Intensity-dependent Rabi model with a Stark term: which of two sectors lies lower

A doublet (σz = ±1, σ₊ = σ₋† = |↑⟩⟨↓|) couples to an untruncated oscillator a. In units of a's quantum,
H = a†a + σz − 0.1σz a†a + 0.1(a√(a†a) + √(a†a)a†)(σ₊ + σ₋).
E₁ is the lowest energy among the states that H connects to |0,↓⟩ (no quanta), and E₂ the same for |0,↑⟩. Enclose E₂ − E₁.

Bounds are rounded outwards (lower ones down, upper ones up), and pivots are rounded down. Gaps come from the printed numbers.

First sector. a√(a†a)σ₊ annihilates |0,↓⟩, and √(a†a)a†σ₊ and √(a†a)a†σ₋ alternately generate |0,↓⟩, |1,↑⟩, |2,↓⟩, |3,↑⟩, |4,↓⟩, …. In this chain d(n) = ⟨n|H|n⟩ and β(n) = ⟨n−1|H|n⟩², counting sites from 0.
|2j,↓⟩: d(2j) = 2j − 1 + 0.1(2j) = 2.2j − 1, β(2j) = 0.01(2j)².
|2j+1,↑⟩: d(2j+1) = (2j+1) + 1 − 0.1(2j+1) = 1.8j + 1.9, β(2j+1) = 0.01(2j+1)².
Thus d = −1, 1.9, 1.2, 3.7, 3.4, 5.5, 5.6, 7.3, … and β = 0, 0.01, 0.04, 0.09, 0.16, 0.25, 0.36, 0.49, ….

Second sector. a√(a†a)σ₋ annihilates |0,↑⟩, and √(a†a)a†σ₋ and √(a†a)a†σ₊ alternately generate |0,↑⟩, |1,↓⟩, |2,↑⟩, |3,↓⟩, |4,↑⟩, ….
|2j,↑⟩: d(2j) = 2j + 1 − 0.1(2j) = 1.8j + 1, β(2j) = 0.01(2j)².
|2j+1,↓⟩: d(2j+1) = (2j+1) − 1 + 0.1(2j+1) = 2.2j + 0.1, β(2j+1) = 0.01(2j+1)².
Thus d = 1, 0.1, 2.8, 2.3, 4.6, 4.5, 6.4, 6.7, … and β = 0, 0.01, 0.04, 0.09, 0.16, 0.25, 0.36, 0.49, ….

In the first sector, ψ = (20, −1) has Σψ² = 401 and Σdψ² = −400 + 1.9 = −398.1, and the links subtract 2(20√0.01) ≥ 4, so ⟨H⟩ ≤ (−398.1 − 4)/401 ≤ −1.002. For any weight q > 0, a link can lower the energy by at most qψ(n)² + (β/q)ψ(n−1)², by a completed square. So H ≥ diag R, with R(n) = d(n) − q(n) − β(n+1)/q(n+1) and q(0) = 0. In the second sector, q(2j) = 0.625(2j) and q(2j+1) = 0.625(2j+1) give
R(2j) = 1.8j + 1 − 0.625(2j) − 0.016(2j+1) = 0.518j + 0.984,
R(2j+1) = 2.2j + 0.1 − 0.625(2j+1) − 0.016(2j+2) = 0.918j − 0.557.
Beyond site 3, R(n) ≥ R(5) = 1.279 ≥ x = 0.074, so there the pivots of H − x, eliminated inwards by p(n) = d(n) − x − β(n+1)/p(n+1), are at least q(n). From q(4) = 2.5, rounding down:
p(3): 2.226 − 0.16/2.5 → 2.162
p(2): 2.726 − 0.09/2.162 → 2.684
p(1): 0.026 − 0.04/2.684 → 0.011
p(0): 0.926 − 0.01/0.011 → 0.016
All are positive, so E₂ ≥ 0.074 > −1.002 ≥ E₁.

Conversely, for E₂, ψ = (5, −50, 4, −1) has Σψ² = 2542 and Σdψ² = 25 + 250 + 44.8 + 2.3 = 322.1, and the links subtract 2(250√0.01 + 200√0.04 + 4√0.09) ≥ 132.4, so ⟨H⟩ ≤ (322.1 − 132.4)/2542 ≤ 0.075. For E₁, q(2j) = 0.8(2j) and q(2j+1) = 0.8(2j+1) give
R(2j) = 2.2j − 1 − 0.8(2j) − 0.0125(2j+1) = 0.575j − 1.0125,
R(2j+1) = 1.8j + 1.9 − 0.8(2j+1) − 0.0125(2j+2) = 0.175j + 1.075.
Beyond site 3, R(n) ≥ R(4) = 0.1375 ≥ x = −1.005, and from q(4) = 3.2:
p(3): 4.705 − 0.16/3.2 → 4.655
p(2): 2.205 − 0.09/4.655 → 2.185
p(1): 2.905 − 0.04/2.185 → 2.886
p(0): 0.005 − 0.01/2.886 → 0.001
Hence 1.076 ≤ E₂ − E₁ ≤ 0.075 + 1.005 = 1.08.

With more digits, and the two gaps' sum relative to the splitting of about 1.08:
last site kept | E₁ | E₂ | both gaps/splitting | decided | time
1 | [−1.003475, −1.003444] | [0.057, 0.090] | 0.031 | yes | 6 ms
2 | [−1.00346621, −1.00346582] | [0.07425, 0.07452] | 2.5e-4 | yes | 6 ms
3 | [−1.0034660219, −1.0034660197] | [0.0742946, 0.0743013] | 6.2e-6 | yes | 7 ms
So 1.0777606 ≤ E₂ − E₁ ≤ 1.0777674 from the last row, against 1.1 without the coupling. The last row's upper states have ⟨a†a⟩ ≈ 0.00122 and ⟨σz⟩ ≈ −0.998, against ⟨a†a⟩ ≈ 0.994 and ⟨σz⟩ ≈ −0.966 (uncertified).

With the couplings scaled by λ:
λ | E₂ − E₁
0.25 | [1.098, 1.099]
0.5 | [1.094, 1.095]
0.75 | [1.087, 1.088]
1 | [1.077, 1.078]
1.25 | [1.065, 1.066]
1.5 | [1.050, 1.051]
2 | [1.013, 1.014]